Bounds on BeLiH⁶⁺ (line with spacings R and 2R, R = 1 bohr) carried over from other molecules

Two electrons move in the continuum around fixed nuclei: Li, H and Be lie on a line in that order, with spacings R and 2R, where R = 1. In atomic units Ĥ = h₁ + h₂ + 1/r₁₂, with h = −∇²/2 − 3/r_Li − 1/r_H − 4/r_Be. Energies omit the nuclear repulsion, 3/1 + 4/2 + 12/3 = 9. The point group is C∞v, of whose rotations about the z axis only multiples of 45° are used to sort the states. How well do certified results for other charges and sizes bound the energy E of its lowest singlet and triplet, with no new integral?

Bounds are rounded outwards (lower ones down, upper ones up), with L/κ and its weighted sum rounded down and the cost of missing charge up. Percentages come from the printed numbers.

Let another molecule have the certified lower bound L, and fit on some of these centres when enlarged κ times. Scaling gives κT − ΣZ/r + 1/r₁₂ ≥ L/κ with its charges Z, where T is the kinetic energy. From a library of solved molecules of comparable charge and size, a linear program picks some, with weights w that use no more repulsion than Ĥ has (Σw ≤ 1), and leave a share t = 1 − Σwκ ≥ 0 of T. If charges totalling z are missing once w is rounded down, they and tT are bounded like a hydrogenic atom, which costs z²/t for singlets and 5z²/(8t) for triplets. Then E is at least Σ wL/κ less that cost. Each row names a molecule, its charges and the centres that it is put on, and κ is the first two centres' distance here over that in the molecule (rounded up if irrational).

singlets of diatomics | L | κ | Z at Li | Z at H | Z at Be | L/κ | w
BeLi⁵⁺ (4, 3) on Li, H | −16.063 | 1/2.5 = 0.4 | 4 | 3 | 0 | −40.158 | 0.142
Be₂⁶⁺ (4, 4) on Li, Be | −18.805 | 3/2.5 = 1.2 | 4 | 0 | 4 | −15.671 | 0.517
BLi⁶⁺ (5, 3) on Be, H | −24.434 | 2/2.5 = 0.8 | 0 | 3 | 5 | −30.543 | 0.151
B₂⁸⁺ (5, 5) on Li, Be | −29.508 | 3/2 = 1.5 | 5 | 0 | 5 | −19.672 | 0.071
NH⁶⁺ (7, 1) on Be, H | −45.582 | 2/2.5 = 0.8 | 0 | 1 | 7 | −56.978 | 0.116
weighted sum |  | 0.9973 | 2.991 | 0.995 | 3.99 | −26.4225 | 0.997

With z = 0.009 + 0.005 + 0.01 and t = 0.0027, E ≥ −26.4225 − 0.2134 = −26.6359.

singlets of up to three centres | L | κ | Z at Li | Z at H | Z at Be | L/κ | w
BHeH⁶⁺ (2, 1, 5) on Li, H, Be | −24.367 | 1/1 = 1 | 2 | 1 | 5 | −24.367 | 15/29
Be₂H⁷⁺ (4, 1, 4) on Li, H, Be | −20.835 | 1/0.8 = 1.25 | 4 | 1 | 4 | −16.668 | 2/29
BeLi⁵⁺ (4, 3) on Li, H | −16.063 | 1/2.5 = 0.4 | 4 | 3 | 0 | −40.158 | 4/29
Be₂⁶⁺ (4, 4) on Li, Be | −18.805 | 3/2.5 = 1.2 | 4 | 0 | 4 | −15.671 | 7/29
B₂⁸⁺ (5, 5) on Li, Be | −29.508 | 3/2 = 1.5 | 5 | 0 | 5 | −19.672 | 1/29
weighted sum |  | 1 | 3 | 1 | 4 | −23.7532 | 1

No charge is missing, so E ≥ −23.7532. From above, the library's best singlet trial function for this shape, that of BeHeH⁵⁺ (1, 2, 4) on Li, H, Be, with κ = 1, has T ≤ 13.614, 1/r₁₂ ≤ 2.185 and Σ1/r ≥ 0.671 at Li, 1.010 at H and 7.359 at Be, so E ≤ 13.614 + (2.185 − 3·0.671 − 1.010 − 4·7.359) ≤ −16.660.

triplets of diatomics | L | κ | Z at Li | Z at H | Z at Be | L/κ | w
Be₂⁶⁺ (4, 4) on Li, Be | −18.805 | 3/2.5 = 1.2 | 4 | 0 | 4 | −15.671 | 0.482
BHe⁵⁺ (5, 2) on Li, H | −17.661 | 1/2 = 0.5 | 5 | 2 | 0 | −35.322 | 0.142
BLi⁶⁺ (5, 3) on Be, H | −19.815 | 2/2.5 = 0.8 | 0 | 3 | 5 | −24.769 | 0.205
B₂⁸⁺ (5, 5) on Li, Be | −29.508 | 3/2 = 1.5 | 5 | 0 | 5 | −19.672 | 0.071
NH⁶⁺ (7, 1) on Be, H | −30.191 | 2/2.5 = 0.8 | 0 | 1 | 7 | −37.739 | 0.098
weighted sum |  | 0.9983 | 2.993 | 0.997 | 3.994 | −22.7420 | 0.998

With z = 0.007 + 0.003 + 0.006 and t = 0.0017, E ≥ −22.7420 − 0.0942 = −22.8362.

triplets of up to three centres | L | κ | Z at Li | Z at H | Z at Be | L/κ | w
BHeH⁶⁺ (2, 1, 5) on Li, H, Be | −18.208 | 1/1 = 1 | 2 | 1 | 5 | −18.208 | 2/3
BHeH⁶⁺ (5, 1, 2) on Li, H, Be | −18.690 | 1/1 = 1 | 5 | 1 | 2 | −18.690 | 1/3
weighted sum |  | 1 | 3 | 1 | 4 | −18.3687 | 1

No charge is missing, so E ≥ −18.3687. From above, the library's best triplet trial function for this shape, that of BLiH⁷⁺ (3, 1, 5) on Li, H, Be, with κ = 1.25, has T ≤ 16.905, 1/r₁₂ ≤ 0.445 and Σ1/r ≥ 3.327 at Li, 2.044 at H and 5.442 at Be, so E ≤ 16.905/1.25² + (0.445 − 3·3.327 − 2.044 − 4·5.442)/1.25 ≤ −15.859.

Solving this system directly shows the losses. In brackets is each bound's distance from the direct upper bound, relative to the ionization energy (the ion's ground energy, from a separate trial function, less this level's upper bound: −9.503 + 16.665 = 7.162 for ¹Σ⁺, −9.503 + 16.048 = 6.545 for ³Σ⁺):

spin | direct enclosure | direct, without electron repulsion | carried lower bounds | carried upper bound
singlet | [−16.665811, −16.665683] | −19.022 (33%) | −26.6359 (139%), −23.7532 (99%) | −16.660 (0.079%)
triplet | [−16.0486469, −16.0486301] | −16.412 (5.6%) | −22.8362 (104%), −18.3687 (35%) | −15.859 (2.9%)